A Delsarte–Yudin test of the axes through an eigenspace embedding of the dual polar graph of O⁻(8, 2) as a ground state of 1/(r² + 2) on ℝP⁸³

N = 765 undirected axes in ℝ⁸⁴ act as classical particles. Two at an angle θ have the distance r = sin θ. The energy E sums 1/(r² + 2) over all 292230 pairs, and E₀ is its minimum. The candidate is the axes through the vertices of the dual polar graph of O⁻(8, 2), which is distance-regular with intersection array {28, 24, 16; 1, 3, 7}, projected on the eigenspace 11 of its adjacency matrix and normalized.

Bounds are rounded outwards (lower ones down, upper ones up). Unlike other decimals, differences from a bound (also as percentages) use its printed value, and shares of the slack are rounded so that they add up.

A vertex has 28, 224, 512 others at graph distances 1, 2, 3. The eigenvalue equation for the inner products t_i at distance i reads 28t₁ = 11, 1 + 3t₁ + 24t₂ = 11t₁, 3t₁ + 9t₂ + 16t₃ = 11t₂, so they are 11/28, 5/56, −1/16. Their squares sum to 255/28 over all vertices, which confirms the dimension 765/(255/28) = 84. For axes these inner products are squared.

With t = cos²θ, a pair has f(t) = 1/(3 − t). The zonal polynomials of ℝP⁸³ are P₁ = (84t − 1)/83, P₂ = (7568t² − 516t + 3)/7055, P₃ = (48576t³ − 7920t² + 264t − 1)/40919, P₄ = (4981248t⁴ − 1452864t³ + 115920t² − 2520t + 7)/3641791, P₅ = (77486080t⁵ − 34868736t⁴ + 4981248t³ − 259440t² + 4140t − 9)/47343283, … Decimals are calculated from unrounded values, and then rounded.
t | partners n | f | P₁ | P₂ | P₃ | P₄ | P₅
1/256 | 512 | 256/767 | −43/5312 | 53/339968 | −2.1189×10⁻⁶ | −3.1863×10⁻⁷ | 7.3970×10⁻⁸
25/3136 | 224 | 3136/9383 | −37/9296 | −8.9661×10⁻⁵ | 1.5295×10⁻⁵ | −1.7679×10⁻⁶ | 2.0914×10⁻⁷
121/784 | 28 | 784/2231 | 335/2324 | 0.014689 | 0.00072510 | −3.7229×10⁻⁵ | −4.9865×10⁻⁶
So E/N = ½ Σ n f = 127.79716. The candidate's structure factors S_k = 1 + Σ n P_k are S₁ = 0, S₂ = 837573/569380, S₃ = 1.0226, S₄ = 0.99840, S₅ = 0.99995, so it's a 1-design. Any configuration's S_k are sums of squares, and for h = Σ c_k P_k,
2E/N = 765c₀ − h(1) + Σ n (f − h) + Σ_(k≥1) c_k S_k.
A bound needs h ≤ f and c₁, c₂, … ≥ 0.

Interpolating f at its own 1/256, 1/256, 25/3136, 25/3136, 121/784, 121/784 gives Newton coefficients 256/767, 65536/588289, 0.037232615, 0.012443939, 0.0043729486, 0.0015367063, and h = 0.33467176 + 0.1123553 P₁ + 0.036501182 P₂ + 0.011493749 P₃ + 0.0035025468 P₄ + 0.00093891341 P₅. It proves E₀/N ≥ 127.7622, and misses the candidate by (c₂S₂ + c₃S₃ + c₄S₄ + c₅S₅)/2 ≈ 0.035.

With S₁ = 0 the 764 partners have the mean t = 227/21392, so Jensen's inequality suggests a tangent nearby. At t = 1/94, f = 94/281 and f′ = 8836/78961, so the tangent is h = 0.33466129 + 0.11057116 P₁. The slack f − h = (8836/78961)(t − 1/94)²/(3 − t) is nonnegative on [0, 1). Hence E₀/N ≥ (765c₀ − h(1))/2 ≈ (765 × 0.33466129 − 35156/78961)/2, and
127.7853 ≤ E₀/N ≤ 127.7972.

These bounds differ by 0.0119, which is 25% of the 0.0475 saved over random positions. Of the slack, 3.7% comes from t = 1/256, 0.2% from t = 25/3136 and 96.1% from t = 121/784.